Blume–Capel model on the honeycomb lattice, with J₁, J₂ and D

The infinite honeycomb lattice consists of the integer points (x, y) with x − y not divisible by 3, with metric R² = x² + xy + y². Each site has a spin S = 0 or ±1, and H = Σ J SᵢSⱼ + Σ D Sᵢ², counting each pair once, with couplings labelled by symmetry class.

class | R² | example | pairs per site
1 | 1 | (1,0) to (0,1) | 3/2
2 | 3 | (2,0) to (0,1) | 3

Bound the ground-state energy per site, E₀, for (J₁, J₂, D) = (4, 1, 3), (3, 1, 2), (3, 1, 3) and (−4, 2, −1).

With spatial averages Q = ⟨S²⟩ and C = ⟨SᵢSⱼ⟩, the energy per site is E = (3/2)J₁C₁ + 3J₂C₂ + DQ. An inequality that holds in every state of a small cluster can be averaged over all the cluster's symmetry images. That makes it a linear constraint on these moments in any configuration, periodic or not. Below, a, b, c, … are the values on a cluster's sites, in order, and brackets give the classes of their pairs. Each step adds a constraint that the last optimum violates, and minimizes E again. The steps were picked from a wider search, with the final certificate known.

For (4, 1, 3), E = 3Q + 6C₁ + 3C₂. Term by term, E ≥ −9 at the moments (Q, C₁, C₂) = (0, −1, −1).
On the pair a (2,0), b (0,1) [in class 2], a² + b² + 2ab ≥ 0 in all 3² states, so L₁ = Q + C₂ ≥ 0. It was −1 at the last optimum; now linear programming gives E ≥ −6 at (0, −1, 0).
On the centred triangle a (1,−1), b (1,0), c (2,0), d (0,1) [ab, bc, bd in class 1; ac, ad, cd in 2], 2b² + 2ab + ac + ad + 2bc + 2bd + cd ≥ −1 in all 3⁴ states, so L₂ = 1 + 2Q + 6C₁ + 3C₂ ≥ 0. It was −5; now E ≥ −1 at (0, −2/3, 1).
On the centred triangle a (1,−1), b (1,0), c (2,0), d (0,1), add these lines, whose means follow the arrows:
  6b² + a² + c² + d² → 9Q
  5(ab + bc + bd) → 15C₁
  2(ac + ad + cd) → 6C₂
Over 3⁴ states the least sum is 0, so L₃ = 3Q + 5C₁ + 2C₂ ≥ 0. It was −4/3; now E ≥ −6/11 at (5/11, −1/11, −5/11).
On the sites of L₃, add:
  2b² + a² + c² + d² → 5Q
  3(ab + bc + bd) → 9C₁
  2(ac + ad + cd) → 6C₂
Over 3⁴ states the least sum is 0, so L₄ = 5Q + 9C₁ + 6C₂ ≥ 0. It was −14/11; now E ≥ −1/3 at (2/3, −4/9, 1/9).
The certificate is E + 1/3 = (1/3)L₂ + (1/2)L₃ + (1/6)L₄, in which no term is negative. From above, a search of periodic cells suggests S = −1 at (0,−1), (2,0), (0,1), (1,3); S = +1 at (−1,0), (1,0), (0,2), (0,4); otherwise S = 0, with periods (3,−3), (3,3) (12-site cell). Per cell SᵢSⱼ sums to −8 over 18 and 4 over 36 pairs, which matches the optimum, so E₀ = −1/3.
Relative to the ordering energy (a uniformly random configuration’s energy minus this one’s), 2 + 1/3 = 7/3, the gap went 371%, 243%, 29%, 9.1%, 0, and dropping one constraint reopens it to 7.1% (L₂), 29% (L₃) or 9.1% (L₄). For general couplings the multipliers are (2J₁ − J₂ − 2D)/3 on L₂, (J₁ − 8J₂ + 2D)/4 on L₃ and (16J₂ + 2D − 5J₁)/12 on L₄. Varying D alone, the proof holds for 2 ≤ D ≤ 7/2. Below 2 the structure is beaten by S = −1 where x − y ≡ 1 mod 3; otherwise S = +1 (2-site cell), with moments (1, −1, 1). Above 7/2 it is beaten by S = 0 everywhere, with moments (0, 0, 0).

For (3, 1, 2), E = 2Q + (9/2)C₁ + 3C₂. With L₁ to L₄, E ≥ −1/2 at (1, −1/3, −1/3).
The certificate is E + 1/2 = (1/2)L₄ + (1/2)(1 − Q). Take S = −1 where x + y ≡ 0 mod 2; otherwise S = +1 (4-site cell). Per cell SᵢSⱼ sums to −2 over 6 and −4 over 12 pairs, which matches the optimum, so E₀ = −1/2.
Relative to the ordering energy, 4/3 + 1/2 = 11/6, dropping one constraint reopens the gap to 27% (L₄). The simpler choice of S = 0 everywhere has moments (0, 0, 0), so the certificate's nonzero term is 1 − Q = 1, and it lies (1/2)·1 = 1/2 above the lower bound.

For (3, 1, 3), E = 3Q + (9/2)C₁ + 3C₂. With L₁ to L₄, E ≥ 0 at (0, 0, 0).
The certificate is E = (1/2)L₄ + (1/2)Q. Take S = 0 everywhere. Per cell SᵢSⱼ sums to 0 over 3 and 0 over 6 pairs, which matches the optimum, so E₀ = 0.
Relative to the ordering energy, 2, dropping one constraint reopens the gap to 20% (L₄). For general couplings the multipliers are (3J₁ − 9J₂)/4 on L₃, (5J₂ − J₁)/4 on L₄ and (J₂ + 2D − 2J₁)/2 on Q. Varying J₂ alone, the proof holds for 3/5 ≤ J₂ ≤ 1.

For (−4, 2, −1), E = −Q − 6C₁ + 6C₂. With L₁ to L₄, E ≥ −13 at (1, 1, −1).
On (1,0), (2,0), (0,1) [ab, ac in 1; bc in 2], the integer N = 2a−b−c has ⟨N⟩ = 0 and ⟨N²⟩ = 6Q − 8C₁ + 2C₂, so N(N−1) ≥ 0 gives L₅ = 3Q − 4C₁ + C₂ ≥ 0. It was −2; now E ≥ −10 at (1, 1/2, −1).
On the sites of L₅, −ab − ac + bc ≥ −1 in all 3³ states, so L₆ = 1 − 2C₁ + C₂ ≥ 0. It was −1; now E ≥ −47/7 at (1, 1/21, −19/21).
On (2,0), (0,1), (1,2) [all pairs in class 2], ab + ac + bc ≥ −1 in all 3³ states, so L₇ = 1 + 3C₂ ≥ 0. It was −12/7; now E ≥ −5 at (1, 1/3, −1/3).
The certificate is E + 5 = 3L₆ + L₇ + (1 − Q). Take S = −1 where x − y ≡ 1, 2 mod 6; otherwise S = +1 (4-site cell). Per cell SᵢSⱼ sums to 2 over 6 and −4 over 12 pairs, which matches the optimum, so E₀ = −5.
Relative to the ordering energy, −2/3 + 5 = 13/3, the gap went 185%, 115%, 40%, 0, and dropping one constraint reopens it to 46% (L₆) or 40% (L₇). As C₁ = 1/3 − (1/2)L₆ + (1/6)L₇, any configuration within ε of E₀ has 1/3 − (1/6)ε ≤ C₁ ≤ 1/3 + (1/6)ε.

The searches whose results were kept took 0.07 s, with candidate clusters and inequalities already listed.